Sharing out the kinetic energy in H₆⁵⁺ as a piece of the square lattice

Nuclei 1–6, each of charge 1, are fixed in the xy plane at (0,0), (0,1), (0,2), (1,0), (1,1) and (2,1), in units of 1.2. An electron in ℝ³, at distances r₁, …, r₆ from them, has H = −½Δ − 1/r₁ − … − 1/r₆ in atomic units. How well do fragments of fewer than 6 nuclei bound its ground energy E from below?

Bounds are rounded outwards (lower ones down, upper ones up). Gaps, and the percentages of them closed, come from the printed bounds.

The point group is Cs, and no two sites are equivalent. The distances are
site | to 1 | to 2 | to 3 | to 4 | to 5 | to 6
1 | 0 | 1.2 | 2.4 | 1.2 | 1.70 | 2.68
2 | 1.2 | 0 | 1.2 | 1.70 | 1.2 | 2.4
3 | 2.4 | 1.2 | 0 | 2.68 | 1.70 | 2.68
4 | 1.2 | 1.70 | 2.68 | 0 | 1.2 | 1.70
5 | 1.70 | 1.2 | 1.70 | 1.2 | 0 | 1.2
6 | 2.68 | 2.4 | 2.68 | 1.70 | 1.2 | 0

If H is an average of Hamiltonians with charges on fewer sites, E is at least the average of their ground energies, since H's ground state is a trial state for each of these fragments. Single atoms do best with charge 6 each and the weights 1/6, 1/6, 1/6, 1/6, 1/6 and 1/6, which gives E ≥ −18. For more sites, a search with linear programs picks weights, and charges in steps of 0.5. Beyond pairs it skips some sets of sites, favouring the most spread out. Pairs are certified in spheroidal coordinates, larger fragments by Birman–Schwinger.

With nearest-neighbour pairs:
−½Δ − 3/r₁ − 3/r₄ (sites 1.2 apart) ≥ −7.520, weight 1/3
−½Δ − 3/r₂ − 3/r₃ (sites 1.2 apart) ≥ −7.520, weight 1/3
−½Δ − 3/r₅ − 3/r₆ (sites 1.2 apart) ≥ −7.520, weight 1/3
The charges add up: (1/3)(3) = 1 on {1}; (1/3)(3) = 1 on {2}; (1/3)(3) = 1 on {3}; (1/3)(3) = 1 on {4}; (1/3)(3) = 1 on {5}; (1/3)(3) = 1 on {6}. So E ≥ −(1/3)(7.520) − (1/3)(7.520) − (1/3)(7.520) ≥ −7.520.

With all pairs:
−½Δ − 3/r₁ − 3/r₅ (sites 1.70 apart) ≥ −6.475, weight 1/3
−½Δ − 3/r₂ − 3/r₆ (sites 2.4 apart) ≥ −5.794, weight 1/3
−½Δ − 3/r₃ − 3/r₄ (sites 2.68 apart) ≥ −5.641, weight 1/3
The charges add up: (1/3)(3) = 1 on {1}; (1/3)(3) = 1 on {2}; (1/3)(3) = 1 on {3}; (1/3)(3) = 1 on {4}; (1/3)(3) = 1 on {5}; (1/3)(3) = 1 on {6}. So E ≥ −(1/3)(6.475) − (1/3)(5.794) − (1/3)(5.641) ≥ −5.970.

With triples:
−½Δ − 2/r₁ − 2/r₃ − 2/r₅ (sites 2.4, 1.70, 1.70 apart) ≥ −4.613, weight 1/2
−½Δ − 2/r₂ − 2/r₄ − 2/r₆ (sites 1.70, 2.4, 1.70 apart) ≥ −4.613, weight 1/2
The charges add up: (1/2)(2) = 1 on {1}; (1/2)(2) = 1 on {2}; (1/2)(2) = 1 on {3}; (1/2)(2) = 1 on {4}; (1/2)(2) = 1 on {5}; (1/2)(2) = 1 on {6}. So E ≥ −(1/2)(4.613) − (1/2)(4.613) ≥ −4.613.

With quadruples:
−½Δ − 0.5/r₁ − 2/r₂ − 1.5/r₄ − 2/r₆ (sites 1.2, 1.2, 2.68, 1.70, 2.4, 1.70 apart) ≥ −4.408, weight 1/4
−½Δ − 1.5/r₁ − 1.5/r₃ − 0.5/r₄ − 2/r₅ (sites 2.4, 1.2, 1.70, 2.68, 1.70, 1.2 apart) ≥ −4.287, weight 1/4
−½Δ − 2/r₁ − 2/r₃ − 1/r₄ − 2/r₅ ≥ −5.472, weight 1/8
−½Δ − 2/r₁ − 2/r₃ − 2/r₅ (sites 2.4, 1.70, 1.70 apart) ≥ −4.613, weight 1/8
−½Δ − 2/r₂ − 0.5/r₃ − 1.5/r₄ − 2/r₆ (sites 1.2, 1.70, 2.4, 2.68, 2.68, 1.70 apart) ≥ −4.325, weight 1/4
The charges add up: (1/4)(0.5) + (1/4)(1.5) + (1/8)(2) + (1/8)(2) = 1 on {1}; (1/4)(2) + (1/4)(2) = 1 on {2}; (1/4)(1.5) + (1/8)(2) + (1/8)(2) + (1/4)(0.5) = 1 on {3}; (1/4)(1.5) + (1/4)(0.5) + (1/8)(1) + (1/4)(1.5) = 1 on {4}; (1/4)(2) + (1/8)(2) + (1/8)(2) = 1 on {5}; (1/4)(2) + (1/4)(2) = 1 on {6}. So E ≥ −(1/4)(4.408) − (1/4)(4.287) − (1/8)(5.472) − (1/8)(4.613) − (1/4)(4.325) ≥ −4.516.

All 6 nuclei together, with 9 Sturmian shells each, give −4.1836 ≤ E ≤ −4.1750 in 1.5 s. Gaps are measured from −4.1750.
fragments | site sets tried | lower | gap/(−E) | previous gap closed | added time
atoms | 6 | −18 | 331% | – | –
nearest-neighbour pairs | 6 | −7.520 | 80% | 76% | 70 ms
all pairs | 15 | −5.970 | 43% | 46% | 0.2 s
triples | 9 | −4.613 | 10% | 76% | 9.2 s
quadruples | 7 | −4.516 | 8.2% | 22% | 21 s

By weight, the chosen pairs are 2.26 apart, against 1.79 over all 15 pairs. Searching again without one pair takes −5.970 to −6.197 for {1,5}, −6.197 for {2,6} and −6.197 for {3,4}. The pair bound lets each fragment choose its own state, with these uncertified moments:
state | ⟨−½Δ⟩ | ⟨1/r⟩ at 1 | ⟨1/r⟩ at 2 | ⟨1/r⟩ at 3 | ⟨1/r⟩ at 4 | ⟨1/r⟩ at 5 | ⟨1/r⟩ at 6
{1,5}, charges 3, 3 | 3.99 | 1.74 | – | – | – | 1.74 | –
{2,6}, charges 3, 3 | 4.30 | – | 1.68 | – | – | – | 1.68
{3,4}, charges 3, 3 | 4.38 | – | – | 1.67 | 1.67 | – | –
all 6 | 1.1 | 0.849 | 1.07 | 0.615 | 0.940 | 1.20 | 0.618
On average they pay 4.22 of kinetic energy for 10.2 of attraction, where the real state pays 1.1 for 5.3.

The nuclei repel by at least 9.308, so the −7.520 from nearest-neighbour pairs, unlike the atoms' bound, puts this geometry above −0.5, the energy of hydrogen and 5 distant bare nuclei.